Three different atoms in a one-dimensional trap

Atoms A, B and C of masses 1, 2 and 4 move on a continuous line, each in a harmonic trap with ħ = ω = 1. Pairs repel by gδ(x − x′), with g(AB) = 1, g(AC) = 1 and g(BC) = 2. E is the lowest level of even parity of the internal motion, without the centre of mass's ½.

Bounds are rounded outwards (lower ones down, upper ones up). Gaps come from the printed numbers.

In mass-scaled coordinates this is a plane oscillator, where a pair of reduced mass μ makes a δ line of strength γ = g√μ: 1√(2/3) = 0.81650 for AB, 1√(4/5) = 0.89443 for AC and 2√(4/3) = 2.3094 for BC. Each ordering fills a wedge of angle φ, with cos²φ = (2/3) × (4/5)/1² = 8/15 (43.089°) for BAC, cos²φ = (2/3) × (4/3)/2² = 2/9 (61.874°) for ABC and cos²φ = (4/5) × (4/3)/4² = 1/15 (75.037°) for ACB. Free levels are 1, 3, 3, 3, 5, 5, 5, 5, …, and hard cores on all three pairs give 1 + 180°/75.037° in ACB, so 1 ≤ E ≤ 3.399.

In the free state with (0, 0) quanta along and across AB, √π V = 0.81650 + 0.89443 + 2.3094 ≈ 4.020, so first order estimates 1 + 4.020/√π = 3.268.

Weinstein weakens each line by letting it act on only n Hermite modes. With G their free resolvent, each negative eigenvalue of 1/γ + G(ε) is a level lifted above ε. Take ε = 2.07 and the mode exp(−x²/2), which leaves 1.57 for the motion across. On one line G = Γ(−0.535)/2Γ(−0.035) = 0.0610. Between lines √π G = Σⱼ C(2j, j) 4⁻ʲ cos²ʲφ/(2j + 1 − ε):
AB and AC: −1/1.07 + (4/15)/0.93 + (8/75)/2.93 + (32/675)/4.93 + (224/10125)/6.93 + …, so the whole series gives G = −0.3366
AB and BC: −1/1.07 + (1/9)/0.93 + (1/54)/2.93 + (5/1458)/4.93 + 0.000667/6.93 + …, so G = −0.4559
AC and BC: −1/1.07 + (1/30)/0.93 + (1/600)/2.93 + (1/10800)/4.93 + 5.40×10⁻⁶/6.93 + …, so G = −0.5067.
On AB, AC and BC, 1/γ + G = [[1.2247 + 0.0610, −0.3366, −0.4559], [−0.3366, 1.1180 + 0.0610, −0.5067], [−0.4559, −0.5067, 0.4330 + 0.0610]], with eigenvalues −0.017, 1.40 and 1.57. Of one free level under 2.07, none can stay, so E ≥ 2.07. At 2.12, [[1.329, −0.303, −0.428], [−0.303, 1.222, −0.482], [−0.428, −0.482, 0.537]] lifts zero of one, too few.

Rayleigh–Ritz with polynomials in each wedge's polar coordinates gives upper bounds. Gaps are relative to the shift from 1, about 1.27.
n | trial functions | lower | upper | gap | time
1 | 7 | 2.07 | 2.30 | 18% | 0.12 s
2 | 19 | 2.248 | 2.272 | 1.9% | 0.13 s
4 | 61 | 2.2668 | 2.2714 | 0.36% | 0.11 s
8 | 127 | 2.2701 | 2.2714 | 0.10% | 0.25 s
16 | 271 | 2.27096 | 2.27133 | 0.029% | 0.47 s
32 | 433 | 2.27121 | 2.27133 | 0.0094% | 1.1 s
So 2.27121 ≤ E ≤ 2.27133. Eight modes give 1.967 without AB (whose trial ⟨V⟩ is 0.199), 1.910 without AC (whose trial ⟨V⟩ is 0.244) and 1.642 without BC (whose trial ⟨V⟩ is 0.262).

The same methods enclose the other low levels of this symmetry.
level | free | bounds (lower at n = 8) | all cores hard
second | 3 | [3.237390, 3.237400] | 1 + 180°/61.874° ≈ 3.909 in ABC
third | 3 | [3.806915, 3.806927] | 1 + 180°/43.089° ≈ 5.177 in BAC
fourth | 3 | [4.1141, 4.1172] | 3 + 180°/75.037° ≈ 5.399 in ACB
fifth | 5 | [5.196776, 5.196788] | 1 + 360°/75.037° ≈ 5.798 in ACB
sixth | 5 | [5.276064, 5.276076] | 3 + 180°/61.874° ≈ 5.909 in ABC

Scaling all couplings:
g(AB), g(AC), g(BC) | lower at n = 16 | upper
0.1, 0.1, 0.2 | 1.2109991 | 1.2110031
0.5, 0.5, 1 | 1.81745 | 1.81762
2, 2, 4 | 2.74841 | 2.74882
10, 10, 20 | 3.285585 | 3.285661